A donor in a parabolic well and a parallel magnetic field

The confinement has ω_x = 0.25, and B = 0.2 lies along z. In effective atomic units and without spin, H = ½(p + A)² + 0.03125x² − 1/r, with A = (0, 0.2x, 0). Enclose E, the second level with odd parity under (x, y) → (−x, −y) and even parity under z → −z, in the 3D continuum.

Bounds, including intermediate ones, are rounded outwards (lower ones down, upper ones up). Gaps and percentages come from the printed numbers.

Expanded, H = H₀ − 1/r with H₀ = ½p² + 0.05125x² + 0.2x p_y. Its normal modes have Ω⁴ − 0.1025Ω² = 0, or Ω = 0 and 0.3202, and motion along z is free. So its spectrum in the sector starts at E₀ ≈ 0.1601.

Giving 0.3p² to the attraction puts its level n = 2 at −0.125/0.6. Then H₀ − 0.3p² has Ω⁴ − 0.041Ω² = 0, or Ω = 0 and 0.20248, so it's at least 0.10124. Together, E ≥ −0.10710.

To prove E ≥ ε, show that H − ε has at most one negative eigenvalue. For a share t of the kinetic energy, write H − ε = [t(p² + λ²)/2 − 1/r] + W. The bracket is diagonal in the Sturmians, which are Coulomb functions with the common exponent λ and ⟨1/r⟩ = 1. Its entries are tλn − 1, with n = radial nodes + ℓ + 1, so only the first few are negative. If W ≥ 0, then W ≥ WP(PWP)⁻¹PW for any projector P (Aronszajn), and with P on a few Sturmians that leaves a finite matrix. For one function φ, with w = ⟨s, Wφ⟩ on each Sturmian s, the determinant changes sign, so that one negative eigenvalue is lifted, if ⟨φ, Wφ⟩ + Σw²/(tλn − 1) < 0. Sturmians left out of a table have w = 0.

Take t = 0.35, λ = 1 and ε = −0.05. Then H₀ − 0.175p² has Ω⁴ − 0.06663Ω² = 0, or Ω = 0 and 0.2581, so it's at least 0.12905. That is at least ε + tλ²/2 = 0.125, so W ≥ 0. For the single Sturmian φ with nℓ, m = 2p, 1,
  Wφ = [1.3/r − 0.45 + 0.05125x² + 0.2x p_y]φ.
The table has each operator's element between s and φ at λ = 1. By scaling, w is their sum with the weights −0.45, 0.05125 and 0.2, plus 1.3 for s = φ.
s (nℓ, m) | overlap | x² | x p_y | w | tλn − 1 | w²/(tλn − 1)
2p, 1 | 2 | 6 | 1 | 0.9075 | −0.3 | −2.745
2p, −1 | 0 | −3 | 0 | −0.1538 | −0.3 | −0.07885
3p, 1 | −1 | −9 | −1/2 | −0.1113 | 0.05 | 0.2478
3p, −1 | 0 | 9/2 | −1/2 | 0.1306 | 0.05 | 0.3411
4p, 1 | 0 | 9√10/5 | 0 | 0.2917 | 0.4 | 0.2127
4p, −1 | 0 | −9√10/10 | √10/10 | −0.08261 | 0.4 | 0.01706
4f, 3 | 0 | 6 | 3/2 | 0.6075 | 0.4 | 0.9226
4f, 1 | 0 | −4√15/5 | 0 | −0.1588 | 0.4 | 0.06304
4f, −1 | 0 | 2√15/5 | −√15/10 | 0.001936 | 0.4 | 9.4e-6
5p, 1 | 0 | −3√5/5 | 0 | −0.06876 | 0.75 | 0.0063
5p, −1 | 0 | 3√5/10 | 0 | 0.03438 | 0.75 | 0.0016
5f, 3 | 0 | −3√2/2 | 0 | −0.1087 | 0.75 | 0.01575
5f, 1 | 0 | √30/5 | 0 | 0.05614 | 0.75 | 0.0042
5f, −1 | 0 | −√30/10 | 0 | −0.02807 | 0.75 | 0.0011
The last column and ⟨φ, Wφ⟩ = 0.9075 add up to −0.083 < 0. That lifts one of the two negative eigenvalues, so E ≥ −0.05.

Now P takes all Sturmians with n ≤ N. The upper bound is Rayleigh–Ritz's in the same shells, with its own λ, and both are checked in interval arithmetic.
N | functions | λ | t | lower | upper | gap/binding | seconds, given λ
2 | 2 | 1 | 0.35 | −0.05 | 0.28 | 3.8 | 0.02
3 | 4 | 0.8 | 0.38 | −0.001 | 0.26 | 3.0 | 0.01
4 | 10 | 0.8 | 0.35 | 0.017 | 0.19 | 2.0 | 0.01
6 | 28 | 0.8 | 0.28 | 0.046 | 0.115 | 0.78 | 0.02
8 | 60 | 0.6 | 0.38 | 0.054 | 0.090 | 0.41 | 0.03
11 | 140 | 0.6 | 0.36 | 0.0622 | 0.079 | 0.19 | 0.07
15 | 336 | 0.8 | 0.23 | 0.0666 | 0.0730 | 0.073 | 0.4
17 | 480 | 1.2 | 0.114 | 0.0682 | 0.0721 | 0.044 | 2
With E₀ ≈ 0.16008, the binding energy obeys 0.0879 ≤ E₀ − E ≤ 0.0919, and relative gaps use its lower end. The earlier lower bounds fall short of the best upper one by 204% (shared kinetic energy) and 139% (one-function projection).

Keeping only the lowest angular momenta, at N = 11 and the same λ, with t searched afresh:
max ℓ | its weight in ψ at N = 17 (uncertified) | lower | upper
1 | 0.5500 | 0.033 | 0.26
3 | 0.2909 | 0.051 | 0.143
5 | 0.1036 | 0.057 | 0.104
7 | 0.0369 | 0.0623 | 0.087

The best Ritz function's moments (uncertified) are ⟨1/r⟩ ≈ 0.159, ⟨x²⟩ ≈ 1.95, ⟨y²⟩ ≈ 53.7, ⟨z²⟩ ≈ 18.2 and ⟨L_z⟩ ≈ −0.146.

Other levels, bounded the same way:
sector | level | lower | upper | level − E ≥ | ≤
even m, even in z | 1 | −0.464620 | −0.464612 | −0.536720 | −0.532812
even m, odd in z | 1 | −0.023536 | −0.023461 | −0.095636 | −0.091661
odd m, odd in z | 1 | 0.0652 | 0.0682 | −0.0069 | 0.0000
odd m, even in z | 1 | −0.054515 | −0.054477 | −0.126615 | −0.122677